Bounds on the lowest ²A₁ and ⁴B₂ levels of HeH₄³⁺ (fan of three triangles, R = 2 bohr)

Three electrons move in the continuum around fixed nuclei: H(1), H(2), H(3) and H(4) follow each other at steps of 60° on a circle of radius R about He, where R = 2. In atomic units Ĥ = h₁ + h₂ + h₃ + 1/r₁₂ + 1/r₁₃ + 1/r₂₃, with h = −∇²/2 − 2/r_He − 1/r_H(1) − 1/r_H(2) − 1/r_H(3) − 1/r_H(4). Energies omit the nuclear repulsion, 3·1/2 + 4·2/2 + 2·1/3.464 + 1/4 ≈ 6.327. The point group is C2v, with He at (0, 0, −0.58), H(1) at (0, 2.00, −0.58) and H(2) at (0, 1.00, 1.15) and the others placed by symmetry. In each of the sectors ²A₁ (totally symmetric) and ⁴B₂ (transforming like y), the levels are E₀ ≤ E₁ ≤ …, with each multiplet counted once. Enclose E₀.

Bounds are rounded outwards (lower ones and ρ down, upper ones up). Percentage gaps come from the printed numbers.

The simplest bound unites the centres. With the hydrogen-like g_A = −∇²/2 − 6/r_A, h = (1/3)g_He + (1/6)g_H(1) + (1/6)g_H(2) + (1/6)g_H(3) + (1/6)g_H(4), so dropping the repulsion and filling each g's shells gives at least −40.5 for doublets (1s² 2s) and −27 for quartets (1s 2s 2p). The states of h below −0.84 are counted by the eigenvalues above 1 of its Birman–Schwinger kernel. Expanding that in 1925 Sturmians, with a bound on the rest, shows that eigenvalue number 29 is at most 0.976, so there are only 28: 12×a₁ + 7×b₂ + 6×b₁ + 3×a₂. Gaussian orbitals |i⟩ approximate those, and b₁ + 2×a₁ + 2×b₂ more allow for correlation. Bounds on their residuals prove h ≥ Σ eᵢ|i⟩⟨i| − 0.84(1 − P), where P projects on all 33. These are the main ones used below, with their radius about the centre of charge, their mean inverse distance from each kind of centre (which shows where they sit) and their e:

orbital | √⟨r²⟩ | ⟨1/r_He⟩ | ⟨1/r_H(1)⟩ | ⟨1/r_H(2)⟩ | e
1a₁ | 1.00 | 1.94 | 0.50 | 0.53 | −4.035
2a₁ | 1.66 | 0.76 | 0.42 | 0.87 | −2.769
1b₂ | 1.86 | 0.62 | 0.64 | 0.61 | −2.703
3a₁ | 2.24 | 0.61 | 0.74 | 0.43 | −2.260
1b₁ | 1.9 | 0.67 | 0.42 | 0.48 | −2.156
2b₂ | 2.2 | 0.49 | 0.53 | 0.73 | −2.004
4a₁ | 2.4 | 0.59 | 0.42 | 0.44 | −1.752
1a₂ | 2.6 | 0.45 | 0.42 | 0.41 | −1.574
5a₁ | 2.5 | 0.55 | 0.36 | 0.45 | −1.548

Without repulsion a configuration has its bare energy, the sum of its e. Bazley's projection restores part of the repulsion: by Cauchy–Schwarz, 1/r₁₂ is at least the operator that is (Q r₁₂ Q)⁻¹ on a set Q of orbital pairs and 0 elsewhere. One use of it is to split Ĥ into pairs, as half the sum of hᵢ + hⱼ + 2/rᵢⱼ. Each term is then above −5.802 (³A₁) as a triplet and −6.286 (¹A₁) as a singlet. That gives (3/4)(−5.802 − 6.286) ≥ −9.066 for doublets, which have on average 3/2 pairs of each kind, and (3/2)(−5.802) ≥ −8.703 for quartets, whose three pairs are all triplets. With the three projected repulsions kept together, a state with an electron outside P is only known to lie above the other two electrons' bound plus that electron's −0.84. That is a ceiling on the bounds, at −7.082 − 0.84 = −7.922 for doublets and −6.288 − 0.84 = −7.128 for quartets. With all pairs in Q, the sectors with the lowest bounds are:

sector | lowest configuration | bare | configurations | E₀ ≥
²A₁ | (1a₁)² 2a₁ | −4.035 − 4.035 − 2.769 = −10.839 | 3234 | −8.782
²B₂ | (1a₁)² 1b₂ | −4.035 − 4.035 − 2.703 = −10.773 | 3114 | −8.776
²B₁ | (1a₁)² 1b₁ | −4.035 − 4.035 − 2.156 = −10.226 | 2870 | −8.225
²A₂ | (1a₁)² 1a₂ | −4.035 − 4.035 − 1.574 = −9.644 | 2750 | ceiling
⁴B₂ | 1a₁ 2a₁ 1b₂ | −4.035 − 2.769 − 2.703 = −9.507 | 1413 | −8.080
⁴A₁ | 1a₁ 2a₁ 3a₁ | −4.035 − 2.769 − 2.260 = −9.064 | 1393 | −7.715
⁴B₁ | 1a₁ 2a₁ 1b₁ | −4.035 − 2.769 − 2.156 = −8.960 | 1323 | −7.504
⁴A₂ | 1a₁ 1b₂ 1b₁ | −4.035 − 2.703 − 2.156 = −8.894 | 1327 | −7.459

The next bare energies in ²A₁ are (1a₁)² 3a₁ at −10.330, (1a₁)² 4a₁ at −9.822 and (1a₁)² 5a₁ at −9.618. The next bare energies in ⁴B₂ are 1a₁ 1b₂ 3a₁ at −8.998, 1a₁ 2a₁ 2b₂ at −8.808 and 1a₁ 1b₂ 4a₁ at −8.490. With Q limited to pairs of the lowest orbitals (68 s in all), the ceiling and the first two levels' bounds are:

orbitals | ²A₁ ceiling | E₀ ≥ | E₁ ≥ | ⁴B₂ ceiling | E₀ ≥ | E₁ ≥
2 | −8.008 | −9.443 | −9.429 | −7.579 | −9.027 | −9.000
3 | −8.004 | −9.425 | −8.917 | −7.163 | −8.522 | −8.328
4 | −7.990 | −8.903 | −8.898 | −7.162 | −8.327 | −8.146
6 | −7.986 | −8.899 | −8.892 | −7.161 | −8.139 | −8.005
9 | −7.975 | −8.869 | −8.573 | −7.149 | −8.126 | −7.802
13 | −7.969 | −8.850 | −8.484 | −7.142 | −8.105 | −7.708
28 | −7.959 | −8.833 | −8.464 | −7.137 | −8.093 | −7.691
30 | −7.944 | −8.815 | −8.447 | −7.133 | −8.089 | −7.688
33 | −7.922 | −8.782 | −8.421 | −7.128 | −8.080 | −7.680

For a normalized ψ of K symmetrized correlated Gaussians, λ = ⟨Ĥ⟩ is an upper bound and r = (Ĥ − λ)ψ is the residual. If λ < ρ ≤ E₁, then (Ĥ − E₀)(Ĥ − ρ) ≥ 0, which gives Temple's E₀ ≥ λ − ‖r‖²/(ρ − λ). Even with half its kinetic energy, h is certified to stay above −6.8. So with T the electrons' kinetic energy and any s > 0, Ĥ + c ≥ (T + s)/2 for c = 20.4 + s/2. Dividing the product by Ĥ + c discounts the residual's short wavelengths, and gives the weighted bound E₀ ≥ λ − μ(ρ + c)/(ρ − λ) for a certified μ ≥ 2⟨r|(T + s)⁻¹|r⟩. Both norms are rounded up far enough to cover the rounding of λ.

²A₁ has ρ = −8.421, s = 5 and c = 22.9:

K | λ | ‖r‖² | μ | Temple's bound | weighted bound | seconds
2 | −8.477 | 7.44 | 0.235 | −141.4 | −69.238 | 0.3
4 | −8.571 | 5.50 | 0.121 | −45.3 | −20.251 | 0.5
8 | −8.614 | 3.86 | 0.0772 | −28.7 | −14.406 | 1.3
16 | −8.654 | 3.10 | 0.0388 | −22.0 | −11.066 | 3.3
32 | −8.672 | 2.42 | 0.0170 | −18.32 | −9.653 | 8.3
64 | −8.680 | 1.27 | 0.00665 | −13.59 | −9.052 | 34
128 | −8.682 | 0.855 | 0.00216 | −11.96 | −8.802 | 130

In the last row ρ − λ = 0.261, so the weighted bound subtracts 0.00216·14.479/0.261 ≤ 0.120.

⁴B₂ has ρ = −7.68, s = 5 and c = 22.9:

K | λ | ‖r‖² | μ | Temple's bound | weighted bound | seconds
2 | −7.800 | 5.97 | 0.241 | −57.6 | −38.367 | 0.2
4 | −7.899 | 5.76 | 0.175 | −34.3 | −20.062 | 0.4
8 | −7.980 | 3.30 | 0.0779 | −19.0 | −11.933 | 0.9
16 | −8.020 | 2.69 | 0.0413 | −15.94 | −9.869 | 2.7
32 | −8.038 | 1.80 | 0.0159 | −13.07 | −8.714 | 9.8
64 | −8.045 | 1.09 | 0.00537 | −11.04 | −8.269 | 32
128 | −8.0481 | 0.589 | 0.00153 | −9.65 | −8.1114 | 120

In the last row ρ − λ = 0.3681, so the weighted bound subtracts 0.00153·15.22/0.3681 ≤ 0.0633.

Here are the lower bounds together. In brackets is each one's gap to the best upper bound, relative to the ionization energy (the ion's ground energy, from a separate trial function, less this level's upper bound: −7.016 + 8.682 = 1.666 for ²A₁) and the mean electron repulsion (1.364 for ⁴B₂).

method | ²A₁ | ⁴B₂
united centres | −40.5 (1910%) | −27 (1389%)
bare | −10.839 (129%) | −9.507 (107%)
pairs | −9.066 (23%) | −8.703 (48%)
Bazley, 33 orbitals | −8.782 (6.0%) | −8.080 (2.3%)
Temple | −11.96 (197%) | −9.65 (117%)
weighted | −8.802 (7.2%) | −8.1114 (4.6%)
E₀ ∈ | [−8.782, −8.682] | [−8.080, −8.0481]

⁴B₂ − ²A₁ is in [0.602, 0.7339], and the first row whose bound on ⁴B₂ proves that order is "Bazley, 33 orbitals". Adding at least 6.327 for the centres puts ²A₁ above −2.455, at least 0.892 above separated ground-state He + H + H⁺ + H⁺ + H⁺ (at most −(2 − 5/16)² − 1/2 ≤ −3.347, by a screened 1s² trial function). Adding at least 6.327 for the centres puts ⁴B₂ above −1.753, at least 1.247 above separated ground-state He⁺ + H + H + H⁺ + H⁺ (−2 − 1/2 − 1/2 = −3). With only ²B₂ ≥ −8.776 from Bazley's projection, this does not prove ²A₁ to be the lowest doublet. The lowest quartet is ⁴B₂, as the same methods give ⁴A₁ ≥ −7.715, ⁴B₁ ≥ −7.504 and ⁴A₂ ≥ −7.459. The last trial functions have these means, which are not bounds (Σ runs over the electrons or their pairs, and equivalent centres are averaged):

state | kinetic energy | r₁₂ | Σ1/rᵢⱼ | Σ1/r_He | Σ1/r_H(1) | Σ1/r_H(2)
²A₁ | 3.858 | 2.07 | 1.902 | 3.888 | 1.419 | 1.914
⁴B₂ | 3.864 | 2.53 | 1.364 | 3.131 | 1.578 | 1.930